Choosing moments to bound the energy of a seven-site cluster with 15 bonds in the attractive Hubbard model

The seven sites have one orbital each, and the 15 bonds are 1–2–…–7, 1–3, 1–4, 1–5, 2–4, 2–5, 3–5, 4–6, 4–7 and 5–7. The Hamiltonian is H = −t Σ hᵢⱼ + U Σ nᵢ↑nᵢ↓, where hᵢⱼ = Σσ (c†ᵢσ cⱼσ + h.c.) hops along a bond. Here t = −1 and U = −6, so energies are in units of |t|.

E₀ is the lowest energy of this finite lattice model with four electrons. Which of nine families of constraints raise a lower bound on it most cheaply?

Bounds are rounded outwards (lower ones down, upper ones up), and in the table of candidates, shares between 1.5% and 2% are rounded down. Unless stated otherwise, gaps and percentages come from the printed numbers.

The one-electron levels are −1.910, −1 (four times), 1.391 and 4.519, so four free electrons leave an open shell, with two in the four orbitals at −1, at a total of −5.82. With the interaction, the best determinant found gives E₀ ≤ −14.6442, and a Lanczos vector of spin 0 over 441 determinants gives E₀ ≤ −14.9629. Their difference, 0.3187, serves as the correlation energy.

A ground state makes the matrix ⟨A†B⟩ positive semidefinite for A, B in any list of operators, and has ⟨A†(Σnᵢ − 4)⟩ = 0, so the least ⟨H⟩ under these conditions is a lower bound. The first list has 1, cᵢσ, nᵢ, nᵢ↑nᵢ↓, cᵢ↑cᵢ↓, the spins Sᵢ and their adjoints. Averaging over spin rotations and the 24 permutations of the sites that preserve H leaves 45 unknown moments, and the bound is −17.8191, which up to rounding is the free value plus U for two pairs. No state has the optimal moments found. They make site 4 empty, single and double with probabilities p₀ = 0.658, p₁ = 0.000 and p₂ = 0.342, for which Cauchy–Schwarz limits √(⟨h₁₄⟩² + ⟨h₂₄⟩² + ⟨h₃₄⟩² + ⟨h₄₅⟩² + ⟨h₄₆⟩² + ⟨h₄₇⟩²) to √(8p₁)(√p₀ + √p₂) = 0.00, yet they have √(0.549² + 0.549² + 0.549² + 0.778² + 0.737² + 0.737²) = 1.61.

At site 6 the equations of motion are
  [c₆↑, H] = c₄↑ + c₅↑ + c₇↑ − 6n₆↓c₆↑,
  [n₆↓c₆↑, H] = −6n₆↓c₆↑ + (n₆↓c₄↑ − S⁻₆c₄↓ + c†₄↓c₆↑c₆↓) + (n₆↓c₅↑ − S⁻₆c₅↓ + c†₅↓c₆↑c₆↓) + (n₆↓c₇↑ − S⁻₆c₇↓ + c†₇↓c₆↑c₆↓).
They suggest some of these nine candidates, each taken together with adjoints, spin-rotated images and i ↔ j:
- Hubbard operators: nᵢ↓cᵢ↑ on the 7 sites
- bond hops: c†ᵢσ cⱼσ′ on the 15 bonds
- spin-dressed electrons: Sᶻᵢcⱼ↑ + S⁻ᵢcⱼ↓ on the 15 bonds
- pair-dressed holes: c†ⱼ↓cᵢ↑cᵢ↓ on the 15 bonds
- electron triples: cᵢ↑cᵢ↓cⱼ↑ on the 15 bonds
- assisted hops: Σσ (nᵢ,−σ − ½)c†ᵢσ cⱼσ on the 15 bonds
- distant spin dressings: Sᶻᵢcₖ↑ + S⁻ᵢcₖ↓ on the 6 pairs i, k two bonds apart
- distant charge dressings: nᵢcₖ↑ on the 6 pairs i, k two bonds apart
- three-site operators: the spin-½ parts of c†cc, one factor per site, on the 26 connected triples

Each round tries every candidate left. The table gives the share of the remaining gap that it closes, and in brackets the moments that it adds. Of those that close at least 2% and a third of the round's largest share, the best per added moment is kept. A row ends when its family is kept. We stop after six rounds. Figures for sets whose bounds aren't printed use unrounded values.

candidate | round 1 | round 2 | round 3 | round 4 | round 5 | round 6
Hubbard operators | 80% (15)
bond hops | 86% (74) | 58% (67)
spin-dressed electrons | 58% (80) | 35% (74) | 16% (53) | 13% (73) | 42% (92) | 42% (90)
pair-dressed holes | 0% (70) | 29% (82) | 46% (53) | 55% (73)
electron triples | 0% (85) | 0% (75) | 25% (47) | 0.2% (47) | 36% (9)
assisted hops | 58% (161) | 68% (148) | 74% (165) | 56% (161) | 46% (143) | 41% (143)
distant spin dressings | 9% (18) | 1% (21) | 13% (15) | 6% (21) | 9% (32) | 6% (32)
distant charge dressings | 0% (18) | 1.7% (21) | 49% (15)
three-site operators | 0% (326) | 12% (385) | 65% (320) | 65% (347) | 78% (353) | 83% (347)

round | added | moments | largest block | seconds for the kept set | E₀ ≥ | gap/correlation energy
1 | Hubbard operators | 60 | 8 | 0.04 | −15.5303 | 178%
2 | bond hops | 127 | 19 | 0.08 | −15.2022 | 75%
3 | distant charge dressings | 142 | 19 | 0.09 | −15.0850 | 38%
4 | pair-dressed holes | 215 | 23 | 0.2 | −15.0181 | 17%
5 | electron triples | 224 | 23 | 0.2 | −14.9980 | 11%
6 | spin-dressed electrons | 314 | 34 | 0.3 | −14.9833 | 6.4%

The pair-dressed holes work together with the Hubbard operators: they raise the bound by under 0.001 in round 1, but by 0.166 in round 2. Once the Hubbard operators are in, the gain from bond hops falls from 2.452 to 0.3281. Leaving one family out of the final set multiplies its gap by 4.4 (Hubbard operators), 1.39 (bond hops), 1.23 (distant charge dressings), 4.9 (pair-dressed holes), 1.57 (electron triples) and 1.72 (spin-dressed electrons).

Here are some uncertified moments of the optima found, beside the symmetry-averaged trial state's. Some spin correlations are left out.

moment | round 1 | round 2 | round 6 | trial state
⟨n₁⟩ | 0.403 | 0.338 | 0.285 | 0.257
⟨n₄⟩ | 1.154 | 1.067 | 1.339 | 1.393
⟨n₆⟩ | 0.243 | 0.426 | 0.234 | 0.222
⟨n₁↑n₁↓⟩ | 0.175 | 0.147 | 0.117 | 0.103
⟨n₄↑n₄↓⟩ | 0.528 | 0.482 | 0.607 | 0.633
⟨n₆↑n₆↓⟩ | 0.089 | 0.180 | 0.087 | 0.081
⟨h₁₂⟩ | −0.111 | −0.059 | −0.022 | −0.004
⟨h₁₄⟩ | −0.415 | −0.361 | −0.392 | −0.394
⟨h₄₅⟩ | −0.324 | −0.258 | −0.346 | −0.378
⟨h₄₆⟩ | −0.456 | −0.464 | −0.456 | −0.457
⟨h₆₇⟩ | −0.016 | −0.158 | 0.035 | 0.039
⟨S₁·S₂⟩ | – | – | −0.003 | −0.002
⟨S₁·S₄⟩ | – | – | −0.015 | −0.015
⟨S₄·S₅⟩ | – | – | −0.012 | −0.014
⟨S₄·S₆⟩ | – | – | −0.019 | −0.019

The mean occupations per one-electron orbital, each rounded on its own, are:

level | round 1 | round 2 | round 6 | trial state
−1.910 | 1.442 | 1.395 | 1.491 | 1.507
−1.000 | 0.621 | 0.609 | 0.580 | 0.576
1.391 | 0.029 | 0.089 | 0.076 | 0.074
4.519 | 0.047 | 0.080 | 0.112 | 0.117

With the multipliers checked in interval arithmetic, the families kept give −14.9833 ≤ E₀ ≤ −14.9629. For other values of U, here is the bracket with the first list and Hubbard operators, and the share of it that one more family closes.

U | −8 | −2 | 1 | 2 | 4 | 8 | 16
E₀ ≤ | −18.510 | −8.503 | −5.554 | −5.387 | −5.204 | −5.054 | −4.979
E₀ ≥ | −19.099 | −8.815 | −5.695 | −5.607 | −5.509 | −5.441 | −5.407
bond hops | 53% | 82% | 40% | 27% | 15% | 10% | 9%
spin-dressed electrons | 33% | 52% | 72% | 60% | 47% | 37% | 32%
pair-dressed holes | 29% | 39% | 15% | 11% | 6% | 4% | 2%
electron triples | 0% | 0% | 0% | 0% | 0% | 0% | 0%
assisted hops | 68% | 74% | 18% | 17% | 13% | 9% | 7%
distant spin dressings | 0.2% | 1% | 18% | 14% | 10% | 6% | 4%
distant charge dressings | 0.5% | 3% | 5% | 4% | 2% | 1% | 0.4%
three-site operators | 11% | 27% | 33% | 29% | 23% | 20% | 20%